An SU(N) antiferromagnet on a graph of nine sites and eleven bonds

Each site has one of N colours A, B, …, and Pᵢⱼ swaps two sites. Enclose the lowest eigenvalue E₀ of
  (a) H = P₁₂ + P₁₃ + P₂₄ + P₃₄ + P₃₅ + P₄₆ + P₄₇ + P₅₇ + P₆₈ + P₇₈ + P₈₉, with N = 3
  (b) H = 4P₁₂ + P₁₃ + 4P₂₄ + 4P₃₄ + P₃₅ + 4P₄₆ + 4P₄₇ + P₅₇ + P₆₈ + 2P₇₈ + P₈₉, with N = 3
  (c) H = 3P₁₂ + P₁₃ + P₂₄ + P₃₄ + 3P₃₅ + 3P₄₆ + 3P₄₇ + P₅₇ + 4P₆₈ + 4P₇₈ + 4P₈₉, with N = 3
  (d) H = P₁₂ + P₁₃ + P₂₄ + 2P₃₄ + P₃₅ + 3P₄₆ + 2P₄₇ + 2P₅₇ + 2P₆₈ + 3P₇₈ + P₈₉, with N = 3

Bounds are rounded outwards (lower ones down, upper ones up). Percentages come from the rounded numbers as printed.

(a) Each swap is ±1, so E₀ ≥ −11. A group of sites is classified by Young diagrams of at most N rows, written by their row lengths. The sum of the swaps of a new site with the group equals the content of the new box, its column minus its row (Jucys and Murphy). Too few colours forbid the lowest contents. The swaps of two new sites with a group add up to their two contents minus their own swap, which must be 1 if their boxes share a row and −1 if they share a column. Split H into the left sides of
  P₁₂ + P₁₃ + P₂₄ + P₃₄ ≥ −2: adding 1 and 4 to {2, 3} gives at least 1 − 2 − 1 from (1, 1), −1 + 0 − 1 from (2)
  P₄₆ + P₄₇ + P₆₈ + P₇₈ ≥ −2: adding 4 and 8 to {6, 7} gives at least 1 − 2 − 1 from (1, 1), −1 + 0 − 1 from (2)
  P₃₅ + P₅₇ + P₈₉ ≥ −3
So E₀ ≥ −7.

For an upper bound, take the antisymmetric states of colours ABC on sites 1, 3 and 5; ABC on sites 2, 4 and 6; ABC on sites 7, 8 and 9. A swap is −1 within a group, and between groups its mean is the chance that the two colours agree. So ⟨H⟩ = 1/3 − 1 − 1 + 1/3 − 1 − 1 + 1/3 + 1/3 + 1/3 − 1 − 1 = −13/3 ≤ −4.3333.

Hence −7 ≤ E₀ ≤ −4.3333, a gap of 33% of the trial energy's depth below the spectrum's mean (at 11/3).

(b) Each swap is ±1, so E₀ ≥ −27. Split H into the left sides of
  P₁₂ + P₁₃ + P₂₄ + P₃₄ ≥ −2: adding 1 and 4 to {2, 3} gives at least 1 − 2 − 1 from (1, 1), −1 + 0 − 1 from (2)
  P₃₄ + P₃₅ + P₄₇ + P₅₇ ≥ −2: adding 3 and 7 to {4, 5} gives at least 1 − 2 − 1 from (1, 1), −1 + 0 − 1 from (2)
  P₂₄ + P₄₆ + P₄₇ ≥ −2: site 4's box has content at least 1 − N = −2
  2(P₂₄ + P₃₄ + P₄₆ + P₄₇) ≥ −4: site 4's box has content at least −2
  P₆₈ + P₇₈ + P₈₉ ≥ −2: site 8's box has content at least −2
  3P₁₂ + P₄₆ + P₇₈ ≥ −5
The shared terms add up: 3 + 1 = 4 for P₁₂; 1 + 1 + 2 = 4 for P₄₆, P₂₄, P₃₄, P₄₇; 1 + 1 = 2 for P₇₈. So E₀ ≥ −17.

For an upper bound, take the antisymmetric states of colours AB on sites 1 and 2; ABC on sites 3, 4 and 6; A on site 5; ABC on sites 7, 8 and 9. So ⟨H⟩ = 4·(−1) + 1/3 + 4·(1/3) + 4·(−1) + 1/3 + 4·(−1) + 4·(1/3) + 1/3 + 1/3 + 2·(−1) − 1 = −11.

Hence −17 ≤ E₀ ≤ −11, a gap of 30% of the trial energy's depth below the spectrum's mean (at 9).

(c) Each swap is ±1, so E₀ ≥ −28. Split H into the left sides of
  P₁₂ + P₁₃ + P₂₄ + P₃₄ ≥ −2: adding 1 and 4 to {2, 3} gives at least 1 − 2 − 1 from (1, 1), −1 + 0 − 1 from (2)
  3(P₄₆ + P₄₇ + P₆₈ + P₇₈) ≥ −6: adding 4 and 8 to {6, 7} gives at least 1 − 2 − 1 from (1, 1), −1 + 0 − 1 from (2)
  P₆₈ + P₇₈ + P₈₉ ≥ −2: site 8's box has content at least −2
  2P₁₂ + 3P₃₅ + P₅₇ + 3P₈₉ ≥ −9
Here 2 + 1 = 3 for P₁₂; 3 + 1 = 4 for P₈₉, P₆₈, P₇₈. So E₀ ≥ −19.

For an upper bound, take the antisymmetric states of colours AB on sites 1 and 2; AC on sites 3 and 5; BC on sites 4 and 7; ABC on sites 6, 8 and 9. So ⟨H⟩ = 3·(−1) + 1/4 + 1/4 + 1/4 + 3·(−1) + 3·(1/3) + 3·(−1) + 1/4 + 4·(−1) + 4·(1/3) + 4·(−1) = −41/3 ≤ −13.6666.

Hence −19 ≤ E₀ ≤ −13.6666, a gap of 23% of the trial energy's depth below the spectrum's mean (at 28/3).

(d) Each swap is ±1, so E₀ ≥ −19. Split H into the left sides of
  P₁₂ + P₁₃ + P₂₄ + P₃₄ ≥ −2: adding 1 and 4 to {2, 3} gives at least 1 − 2 − 1 from (1, 1), −1 + 0 − 1 from (2)
  P₃₄ + P₃₅ + P₄₇ + P₅₇ ≥ −2: adding 3 and 7 to {4, 5} gives at least 1 − 2 − 1 from (1, 1), −1 + 0 − 1 from (2)
  P₄₆ + P₄₇ + P₆₈ + P₇₈ ≥ −2: adding 4 and 8 to {6, 7} gives at least 1 − 2 − 1 from (1, 1), −1 + 0 − 1 from (2)
  P₆₈ + P₇₈ + P₈₉ ≥ −2: site 8's box has content at least −2
  2P₄₆ + P₅₇ + P₇₈ ≥ −4
Here 2 + 1 = 3 for P₄₆; 1 + 1 = 2 for P₅₇, P₃₄, P₄₇, P₆₈; 1 + 1 + 1 = 3 for P₇₈. So E₀ ≥ −12.

For an upper bound, take the antisymmetric states of colours AC on sites 1 and 2; ABC on sites 3, 4 and 6; ABC on sites 5, 7 and 8; B on site 9. So ⟨H⟩ = −1 + 1/3 + 1/3 + 2·(−1) + 1/3 + 3·(−1) + 2·(1/3) + 2·(−1) + 2·(1/3) + 3·(−1) + 1/3 = −25/3 ≤ −8.3333.

Hence −12 ≤ E₀ ≤ −8.3333, a gap of 25% of the trial energy's depth below the spectrum's mean (at 19/3).